An electron in a fourfold-symmetric island with 9 facets

In nm, the crystal is cut out by z ≥ 0, x + z ≤ 5 and x + y + 3z ≤ 9, with their images under x → −x, y → −y and x ↔ y. Bound the lowest eigenvalue λ of the continuum −∇² with hard walls, and the confinement energy 38.1λ/m meV for an effective mass of m = 0.2 electron masses.

Bounds are rounded outwards (lower ones down, upper ones up). Gaps, percentages and energies in meV come from the printed bounds.

facet | copies | corners | area | distance from (0, 0, 3/2) | copies×area/distance
z = 0 | 1 | (−5, −4, 0), (−4, −5, 0), (4, −5, 0), (5, −4, 0), (5, 4, 0), (4, 5, 0), (−4, 5, 0), (−5, 4, 0) | 98 | 3/2 | 196/3
x + z = 5 | 4 | (5, −4, 0), (5, 4, 0), (3, 0, 2) | 8√2 | 7√2/4 | 128/7
x + y + 3z = 9 | 4 | (0, 0, 3), (3, 0, 2), (5, 4, 0), (4, 5, 0), (0, 3, 2) | 11√11/2 | 9√11/22 | 484/9

The volume is 49 + 112/3 + 33 = 358/3, and a ball of that volume has a lower level (Faber–Krahn), so λ ≥ 1.058. A trial state that is constant on scaled copies of the surface gives λ ≤ π²Σ(area/distance)/(3×volume) ≈ π²×137.397/(3×119.333), at most 3.788.

The section at height z has the area S = 98 − 44z + 2z² for 0 ≤ z ≤ 2 and 162 − 108z + 18z² for 2 ≤ z ≤ 3. By Faber–Krahn in the plane it costs at least V = (2.4048255…)²π/S, so the lowest level of −f″ + Vf is a lower bound. With each slab's least V, integrate −f″ + Vf = 1.72f downwards from f(3) = 0:

down to z | largest S | V ≥ | −f′/f
2.8 | 0.7200 | 25.2 | 6.48
2.6 | 2.880 | 6.30 | 3.30
2.4 | 6.480 | 2.80 | 2.13
2.2 | 11.52 | 1.57 | 1.47
2 | 18.00 | 1.00 | 1.02
1.8 | 25.28 | 0.718 | 0.679
1.6 | 32.72 | 0.555 | 0.388
1.4 | 40.32 | 0.450 | 0.120
1.2 | 48.08 | 0.377 | −0.149
1 | 56.00 | 0.324 | −0.448
0.8 | 64.08 | 0.283 | −0.815
0.6 | 72.32 | 0.251 | −1.34
0.4 | 80.72 | 0.225 | −2.26
0.2 | 89.28 | 0.203 | −4.76
0 | 98.00 | 0.185 | −187

With no node, λ ≥ 1.72. Among states even under x → −x and y → −y, Liu's Crouzeix–Raviart bound (11500 faces) puts the first two levels above 1.97 and 3.24. Given the second, Lehmann–Goerisch turns each Ritz upper bound into a lower one, here with polynomials on 70 tetrahedra:

degree | functions | lower | upper | gap/upper | time
2 | 75 | 2.09 | 2.39 | 13% | 20 ms
3 | 271 | 2.281 | 2.303 | 0.96% | 40 ms
4 | 666 | 2.2945 | 2.2972 | 0.12% | 80 ms
6 | 2333 | 2.29621 | 2.29657 | 0.016% | 0.4 s

With 2.29621 ≤ λ ≤ 2.29657, the energy is 437.428 to 437.497 meV, of which Faber–Krahn proves 46% and the slices 75%. The lowest level that is odd under x → −x lies in [3.301, 3.314], by the same method, so it is 191.3 to 193.9 meV higher.